Three qubits on a triangle with Heisenberg exchange, and one mode with anisotropic coupling

With Pauli matrices X, Y, Z and an untruncated oscillator a, in units of a's quantum,
H = 0.25(Z₁ + Z₂ + Z₃) + 0.25(X₁X₂ + Y₁Y₂ + Z₁Z₂ + X₁X₃ + Y₁Y₃ + Z₁Z₃ + X₂X₃ + Y₂Y₃ + Z₂Z₃) + a†a + [(0.6(X₁ + X₂ + X₃) + 0.3i(Y₁ + Y₂ + Y₃))a† + h.c.].
Bound the ground energy E from below, by sums of squares and by constraints on the ground state's moments.

Bounds are rounded outwards (lower ones down, upper ones up). Gaps and percentages come from the printed numbers, unless stated otherwise.

H is real and commutes with Z₁Z₂Z₃(−1)^(a†a) and permutations of the qubits. A Ritz state with up to 20 quanta gives E ≤ −2.63370, which is S ≈ 1.63 below the uncoupled level at −1.000. Dropping the square A†A with A = 0.6(X₁ + X₂ + X₃) + 0.3i(Y₁ + Y₂ + Y₃) + a leaves −1.35 + 0.61(Z₁ + Z₂ + Z₃) − 0.47(X₁X₂ + X₁X₃ + X₂X₃) + 0.07(Y₁Y₂ + Y₁Y₃ + Y₂Y₃) + 0.25(Z₁Z₂ + Z₁Z₃ + Z₂Z₃), so E ≥ −3.2072, a gap of 0.35 S.

Any other squares A†A may be dropped too, if what remains acts on the qubits alone. Letting A combine a, a† and qubit operators of the same symmetry gives −2.7106, closing 87% of that gap. Further terms in A, the best pair first, with the runners-up in brackets:
(X₁X₂a + X₁X₃a + X₂X₃a) and (X₁X₂a† + X₁X₃a† + X₂X₃a†): −2.6902, 90% closed (in their place, the pair with (Z₁Z₂a + Z₁Z₃a + Z₂Z₃a) would reach about −2.7008 and that with (Y₁Y₂a + Y₁Y₃a + Y₂Y₃a) −2.7074).
Z₁Z₂Z₃a and Z₁Z₂Z₃a†: −2.6821, 92% closed (in their place, the pair with (Y₁Y₂Z₃a + Y₁Z₂Y₃a + Z₁Y₂Y₃a) would reach about −2.6838 and that with (Y₁Y₂a + Y₁Y₃a + Y₂Y₃a) −2.6891).
(Z₁a + Z₂a + Z₃a) and (Z₁a† + Z₂a† + Z₃a†): −2.6430, 98% closed (in their place, the pair with (X₁X₂Z₃a + X₁Z₂X₃a + Z₁X₂X₃a) would reach about −2.6517 and that with (Z₁Z₂a + Z₁Z₃a + Z₂Z₃a) −2.6524).
(Y₁Y₂a + Y₁Y₃a + Y₂Y₃a) and (Y₁Y₂a† + Y₁Y₃a† + Y₂Y₃a†): −2.6411, 99% closed (in their place, the pair with (Z₁Z₂a + Z₁Z₃a + Z₂Z₃a) would reach about −2.6411 and that with (X₁X₂Z₃a + X₁Z₂X₃a + Z₁X₂X₃a) −2.6411).

Pruned and rounded, such a certificate is H = R + Σ Qᵢⱼvᵢ†vⱼ, with Q positive semidefinite and given by its lower triangle:
v = (X₁ + X₂ + X₃, i(Y₁ + Y₂ + Y₃), X₁Z₂ + Z₁X₂ + X₁Z₃ + Z₁X₃ + X₂Z₃ + Z₂X₃, X₁X₂X₃, a, a†),
Q = [0.383; −0.062, 0.181; 0.031, −0.09, 0.046; −0.022, 0.063, −0.032, 0.023; 0.46, 0.15, −0.075, 0.052, 0.853; 0.14, −0.15, 0.075, −0.052, 0, 0.147].
Expanding reproduces H's terms with oscillators, here up to adjoints and relabelling:
X₁a: 0.46 + 0.14 = 0.6
iY₁a: −0.15 − 0.15 = −0.3
a†a: 0.853 + 0.147 = 1
X₁Z₂a: −0.075 + 0.075 = 0
X₁X₂X₃a: 0.052 − 0.052 = 0
What remains is R = −2.138 + 0.002(Z₁ + Z₂ + Z₃) − 0.204(X₁X₂ + Y₁Y₂ + X₁X₃ + Y₁Y₃ + X₂X₃ + Y₂Y₃) − 0.202(Z₁Z₂ + Z₁Z₃ + Z₂Z₃) + 0.002(X₁X₂Z₃ + X₁Z₂X₃ + Z₁X₂X₃), whose lowest eigenvalue gives E ≥ −2.759. This short version closes 78% of the first gap.

Allowing every A that is linear in the oscillator is the same as minimizing ⟨H⟩ over moments of degree 2 with all ⟨A†A⟩ ≥ 0, and gives −2.6411. An eigenstate also has ⟨[H, O]⟩ = 0, which that optimum violates. Of the most violated cases, these four gain most, with shares from unrounded bounds:
[H, X₁Y₂Y₃a] = −0.3i(X₁Y₂ + X₁Y₃) − 0.6Y₂Y₃ + 0.6i(X₁Y₂Z₃ + X₁Z₂Y₃) + 0.3Z₁Y₂Y₃ − 0.5i(Z₁Y₂a + Z₁Y₃a − Y₂Z₃a − Z₂Y₃a) − 0.5i(X₁X₂Y₃a + X₁Y₂X₃a − Y₁Y₂Y₃a) − X₁Y₂Y₃a + 1.2i(X₁Y₂Z₃a² + X₁Y₂Z₃a†a + X₁Z₂Y₃a² + X₁Z₂Y₃a†a) − 0.6(Z₁Y₂Y₃a² − Z₁Y₂Y₃a†a) has the mean 0.043. Imposed alone, it closes 6.9% of what is left.
[H, X₁X₂X₃a] = −0.6(X₁X₂ + X₁X₃ + X₂X₃) + 0.3(X₁X₂Z₃ + X₁Z₂X₃ + Z₁X₂X₃) − X₁X₂X₃a + 0.5i(X₁X₂Y₃a + X₁Y₂X₃a + Y₁X₂X₃a) − 0.6(X₁X₂Z₃a² − X₁X₂Z₃a†a + X₁Z₂X₃a² − X₁Z₂X₃a†a + Z₁X₂X₃a² − Z₁X₂X₃a†a) has the mean −0.027. Imposed alone, it closes 4.7% of what is left.
[H, X₁Z₂a] = −0.6Z₂ − 0.3(X₁X₂ − Z₁Z₂) − 0.6iX₁Y₂ − 0.6X₁Z₂X₃ − 0.3iX₁Z₂Y₃ + 0.5i(Y₁a − Y₂a) − X₁Z₂a + 0.5iY₁Z₂a + 0.5i(X₁X₂Y₃a − X₁Y₂X₃a + Y₁Z₂Z₃a − Z₁Z₂Y₃a) + 0.6(X₁X₂a² − X₁X₂a†a − Z₁Z₂a² + Z₁Z₂a†a) − 1.2i(X₁Y₂a² + X₁Y₂a†a) has the mean 0.025. Imposed alone, it closes 4.2% of what is left.
[H, iX₁X₂Y₃a] = 0.3X₁X₂ − 0.6i(X₁Y₃ + X₂Y₃) − 0.6X₁X₂Z₃ + 0.3i(X₁Z₂Y₃ + Z₁X₂Y₃) + 0.5(X₁Z₂a + Z₁X₂a − X₁Z₃a − X₂Z₃a) + 0.5(X₁X₂X₃a − X₁Y₂Y₃a − Y₁X₂Y₃a) − iX₁X₂Y₃a − 1.2(X₁X₂Z₃a² + X₁X₂Z₃a†a) − 0.6i(X₁Z₂Y₃a² − X₁Z₂Y₃a†a + Z₁X₂Y₃a² − Z₁X₂Y₃a†a) has the mean −0.043. Imposed alone, it closes 1.1% of what is left.
A ground state has ⟨O†[H, O]⟩ ≥ 0 as well, since O cannot lower its energy. One case limits the fourth moment:
O = a²: ⟨1.2(X₁a†²a + X₂a†²a + X₃a†²a) + 0.6i(Y₁a†²a + Y₂a†²a + Y₃a†²a) + 2a†²a²⟩ ≤ 0.

In the table O runs over the products whose commutator fits the degree, and ⟨Oᵢ†[H, Oⱼ]⟩ is a positive matrix. A row keeps the bound from a subset of its constraints if that came out higher.
constraints | moments | lower bound | gap/S | time
degree 2: squares | 35 | −2.6411 | 0.0045 | 20 ms
and [H, O] | 35 | −2.6369 | 0.0020 | 20 ms
and O†[H, O] | 35 | −2.6369 | 0.0020 | 70 ms
degree 4: squares alone | 83 | −2.6411 | 0.0045 | 0.1 s
and O†[H, O] for O = a² | 83 | −2.6382 | 0.0028 | 70 ms
and [H, O] | 83 | −2.6352 | 9.2e-4 | 80 ms
and O†[H, O] | 83 | −2.6352* | 9.2e-4 | 2 s
*Proved, but the solver was too inaccurate to tell whether these constraints give more.
Squares of degree 4 alone gain nothing, as their quartic terms cannot cancel. The solver's residuals are bounded with the ground state's ‖aᵏψ‖ ≤ 2.7ᵏ, which follows from taking those powers for O.

With ⟨H⟩ held below the Ritz bound, the sixth row encloses these moments of the equal mixture of ground states:
moment | first row's optimum (uncertified) | proved
⟨Z₁⟩ | −0.172 | [−0.173, −0.164]
⟨X₁X₂⟩ | 0.932 | [0.929, 0.939]
⟨Y₁Y₂⟩ | 0.027 | [0.026, 0.031]
⟨Z₁Z₂⟩ | 0.041 | [0.034, 0.042]
⟨X₁a⟩ | −1.693 | [−1.71, −1.67]
⟨iY₁a⟩ | 0.106 | [0.095, 0.105]
⟨a²⟩ | 2.952 | [2.92, 2.98]
⟨a†a⟩ | 3.026 | [2.97, 3.05]